Replacing the long-range repulsion in a 12-dot piece of the triangular lattice by a short-range lower bound

The dots, with one orbital each, lie on a triangular grid:

             1
   2       3   4
 5   6   7   8
       9  10  11
            12

The 20 nearest-neighbour bonds are 3–4, 5–6–7–8, 9–10–11–12, 1–3, 1–4, 2–5, 2–6, 3–7, 3–8, 4–8, 6–9, 7–9, 7–10, 8–10, 8–11 and 10–12. The Hamiltonian is H = −t Σ hᵢⱼ + U Σ nᵢ↑nᵢ↓ + Σ Vᵢⱼnᵢnⱼ, where hᵢⱼ = Σσ (c†ᵢσ cⱼσ + h.c.) hops along a bond. Here t = 1 and U = 4, so energies are in units of t. The last sum has each pair of dots once. At r spacings apart, Vᵢⱼ is 1/r rounded to 0.01.

E₀ is the lowest energy of this finite extended Hubbard model with three electrons. How much of the repulsion can a short-range model keep, while staying below it as an operator?

Bounds are rounded outwards (lower ones down, upper ones up), and the uniform repulsion W is rounded down. Errors come from the printed numbers.

Up to one-body terms the repulsion is ½Σᵢⱼ Vᵢⱼnᵢnⱼ, with Vᵢᵢ = U. Some of its rows are:
dot 1: 4.00, 0.38, 1.00, 1.00, 0.29, 0.38, 0.50, 0.58, 0.33, 0.38, 0.38, 0.29
dot 2: 0.38, 4.00, 0.50, 0.33, 1.00, 1.00, 0.58, 0.38, 0.50, 0.38, 0.29, 0.28
dot 3: 1.00, 0.50, 4.00, 1.00, 0.38, 0.58, 1.00, 1.00, 0.50, 0.58, 0.50, 0.38
dot 4: 1.00, 0.33, 1.00, 4.00, 0.28, 0.38, 0.58, 1.00, 0.38, 0.50, 0.58, 0.38
dot 5: 0.29, 1.00, 0.38, 0.28, 4.00, 1.00, 0.50, 0.33, 0.58, 0.38, 0.28, 0.29
dot 6: 0.38, 1.00, 0.58, 0.38, 1.00, 4.00, 1.00, 0.50, 1.00, 0.58, 0.38, 0.38

Put xᵢ = nᵢ − ρᵢ, with ρ = (0.14, 0.25, 0.27, 0.22, 0.27, 0.35, 0.31, 0.38, 0.18, 0.33, 0.2, 0.1) rounded from the density of H's numerical ground state and adjusted so that Σxᵢ = 0; all eigenvalues below are on such neutral vectors. If V − W is positive semidefinite on them, dropping ½x·(V − W)x can only lower the energy. This is Onsager's argument, and it leaves the repulsion W and a one-body potential. The simpler model's ground state, tried in the full H, also gives an upper bound. A uniform on-site W can be as large as V's least eigenvalue, 2.621, whose charge pattern is (0.17, 0.10, −0.37, −0.09, 0.08, −0.41, 0.42, 0.27, 0.22, −0.55, −0.03, 0.19). With W = 2.62, the dropped term's mean in H's numerical ground state is spread over V's eigenvectors as follows.

eigenvalue v | ⟨x²⟩ along it | ½(v − 2.62)⟨x²⟩
2.621 | 0.2910 | 0.0001
2.639 | 0.2927 | 0.003
2.758 | 0.2384 | 0.016
2.919 | 0.2433 | 0.036
2.932 | 0.2089 | 0.033
2.966 | 0.2440 | 0.042
3.117 | 0.2212 | 0.055
3.410 | 0.1959 | 0.077
3.913 | 0.1792 | 0.116
4.800 | 0.1377 | 0.150
5.213 | 0.0734 | 0.095

A small semidefinite program then chooses, for each of two ranges, a W that is positive semidefinite on neutral vectors and makes that mean nearly least, and V − W ⪰ 0 is checked exactly after rounding. The table has each entry where some W isn't 0.

dot or pair | V | W on-site | W up to one bond
1 | 4.00 | 2.72 | 3.51
2 | 4.00 | 2.90 | 3.35
3 | 4.00 | 2.74 | 3.33
4 | 4.00 | 2.89 | 3.35
5 | 4.00 | 3.02 | 3.45
6 | 4.00 | 2.58 | 3.25
7 | 4.00 | 2.56 | 3.25
8 | 4.00 | 2.39 | 3.08
9 | 4.00 | 2.82 | 3.11
10 | 4.00 | 2.55 | 3.33
11 | 4.00 | 2.92 | 3.37
12 | 4.00 | 2.70 | 3.51
1–3 | 1.00 | 0 | 0.52
1–4 | 1.00 | 0 | 0.52
2–5 | 1.00 | 0 | 0.48
2–6 | 1.00 | 0 | 0.39
3–4 | 1.00 | 0 | 0.45
3–7 | 1.00 | 0 | 0.32
3–8 | 1.00 | 0 | 0.32
4–8 | 1.00 | 0 | 0.28
5–6 | 1.00 | 0 | 0.42
6–7 | 1.00 | 0 | 0.33
6–9 | 1.00 | 0 | 0.30
7–8 | 1.00 | 0 | 0.29
7–9 | 1.00 | 0 | 0.35
7–10 | 1.00 | 0 | 0.35
8–10 | 1.00 | 0 | 0.30
8–11 | 1.00 | 0 | 0.29
9–10 | 1.00 | 0 | 0.34
10–11 | 1.00 | 0 | 0.46
10–12 | 1.00 | 0 | 0.53
11–12 | 1.00 | 0 | 0.53

Each interacting model's energy is certified by Cholesky factorization in every spin sector, in about 0.1 s. The best determinant found gives −7.637, which is 0.151 above the last row's upper bound. Errors are measured from that bound, as shares of this correlation energy.

W | largest eigenvalue of V − W | dropped term's mean in H's state | Σ⟨nᵢ↑nᵢ↓⟩ in the simpler model | E₀ ≥ | E₀ ≤ | lower bound's error
none (Hartree) | 5.21 | 3.671 | 0.18 | −11.696 | −7.318 | 2588%
uniform on-site | 2.59 | 0.623 | 0.09 | −8.440 | −7.754 | 432%
on-site | 2.43 | 0.525 | 0.10 | −8.340 | −7.755 | 366%
up to one bond | 0.99 | 0.138 | 0.08 | −7.929 | −7.785 | 93%
all of V | 0.00 | 0.000 | 0.08 | −7.789 | −7.788 | –

Cutting V off in the fluctuations x, while keeping the one-body potential, isn't safe. Taking U alone or U and the bonds' Vᵢⱼ as W leaves least eigenvalues of −1.38 and −1.41 in V − W, and gives energies of about −6.822 and −7.626, both above E₀.